Rydberg blockade on an 18-site patch of the honeycomb lattice, at detuning Δ = 0.5

18 atoms sit on a triangular grid of spacing 1 (dots are empty):
 1   .   .   .
   2   3   .   .
 4   .   5   6
   7   8   .   9
10   .  11  12
  13  14   .  15
 .   .  16  17
   .   .   .  18
A radius of 1.9 blockades 53 pairs. No such pair may be doubly excited. In units of half the Rabi frequency, H = −Σ σˣᵢ − Δk on the allowed configurations, where k counts excited atoms and Δ = 0.5. Bound the lowest energy E₀.

Bounds, including those on Hψ/ψ, ⟨k⟩ and the cliques' levels, are rounded outwards (lower ones down, upper ones up). Widths come from the printed bounds.

Keeping the blockade only inside the cliques {1,2,3,4}, {5,6,9}, {7,10,13}, {8,11,12,14}, {15,16,17,18} enlarges the space, which can only lower the energy. Each clique is then a superatom whose drive grows as √size, with lowest level −(0.5 + √(0.25 + 4×4))/2 > −2.266 and −(0.5 + √(0.25 + 4×3))/2 = −2, so E₀ ≥ −3×2.266 − 2×2 = −10.798.

Off-diagonal elements are ≤ 0, so E₀ ≥ min Hψ/ψ for any ψ > 0 (Barta). The N(k) configurations with k excitations leave at most F(k) atoms free to be excited. Take ψ = 0.6ᵏ. Then Hψ/ψ (last column) is lowest for an excited set that leaves the most free:
k | N | such a set | its free atoms | F | −k/0.6 − 0.5k − 0.6F ≥
0 | 1 | {} | {1…18} | 18 | −10.8
1 | 18 | {1} | {5…18} | 14 | −10.57
2 | 100 | {1,18} | {5…14} | 10 | −10.34
3 | 202 | {1,5,10} | {12,15,16,17,18} | 5 | −9.5
4 | 134 | {1,5,10,12} | {16,18} | 2 | −9.87
5 | 16 | {1,5,10,12,16} | {} | 0 | −10.84
So this ψ gives E₀ ≥ −10.84. From above, ψ = 0.55ᵏ weights the rows by N×0.3025ᵏ ≈ 1, 5.45, 9.15, 5.59, 1.12, 0.0405. The unrounded weights give ⟨k⟩ ≥ 2.022, so E₀ ≤ −(0.5 + 2/0.55)⟨k⟩ ≤ −8.36.

Now let ψ be any function of k. Barta gives E₀ ≥ −10.03 if every ratio r(k) = ψ(k+1)/ψ(k) has F(k)r(k) ≤ 10.03 − 0.5k − k/r(k−1). Rounding each down:
  r(0) = 10.03/18 → 0.5572
  r(1) = (10.03 − 0.5 − 1/0.5572)/14 → 0.5525
  r(2) = (10.03 − 1 − 2/0.5525)/10 → 0.541
  r(3) = (10.03 − 1.5 − 3/0.541)/5 → 0.5969
  r(4) = (10.03 − 2 − 4/0.5969)/2 → 0.6643
and finally 10.03 − 2.5 − 5/0.6643 ≈ 0.0033 ≥ 0. This is a tridiagonal eigenproblem with squared off-diagonals (k+1)F(k) = 18, 28, 30, 20, 10. Rayleigh's upper bound replaces F(k) by its mean (k+1)N(k+1)/N(k), giving 18, 2²×100/18 ≈ 22.2, 3²×202/100 ≈ 18.2, 4²×134/202 ≈ 10.6, 5²×16/134 ≈ 2.99.

Or each excited atom brings its own factor:
atoms | neighbours | factor | true occupation ≈
1, 18 | 1: {2,3,4} | 0.66 | 0.29
2, 17 | 2: {1,3,4,5,7} | 0.66 | 0.11
6, 9, 10, 13 | 6: {3,5,8,9,12} | 0.66 | 0.17
3, 4, 15, 16 | 3: {1,2,4,5,6,8} | 0.47 | 0.06
5, 7, 12, 14 | 5: {2,3,6,7,8,9,11} | 0.66 | 0.09
8, 11 | 8: {3…7,10,11,12,14} | 0.47 | 0.06
Of the 471 configurations, none is worse than the first of these three:
  none excited, all free: −12×0.66 − 6×0.47 ≥ −10.740
  {2,6,10,11,17} excited, none free: −2.5 − 4/0.66 − 1/0.47 ≥ −10.689
  {1,6,7,14,15} excited, none free: −2.5 − 4/0.66 − 1/0.47 ≥ −10.689
So E₀ ≥ −10.740, against −10.84 with one factor.

Barta's and Rayleigh's bounds, each optimized separately, with parameters counted after symmetry and widths relative to the 6.1104 that driving provably gains below −2.5:
  ψ(k), from the two tridiagonal eigenvalues (5 parameters): [−10.0298, −8.4090], 27%
  a factor per excited atom (6 parameters): [−10.7107, −8.5404], 36%
  × a function of k (10 parameters): [−9.5037, −8.5599], 15%
  × a factor per free atom (15 parameters): [−8.8388, −8.6060], 3.8%
  × pair factors at distance 2 in the blockade graph (31 parameters): [−8.7243, −8.6079], 1.9%
  eigenvector (all 471 configurations): [−8.6105, −8.6104]

Eigenvectors also give E₀ ≥ −8.0816 at Δ = 0.25 and −9.188 at 0.75. By concavity in Δ, the ground state's ⟨k⟩ lies between 4(8.6104 − 8.0816) = 2.1152 and 4(9.188 − 8.6104) = 2.3104.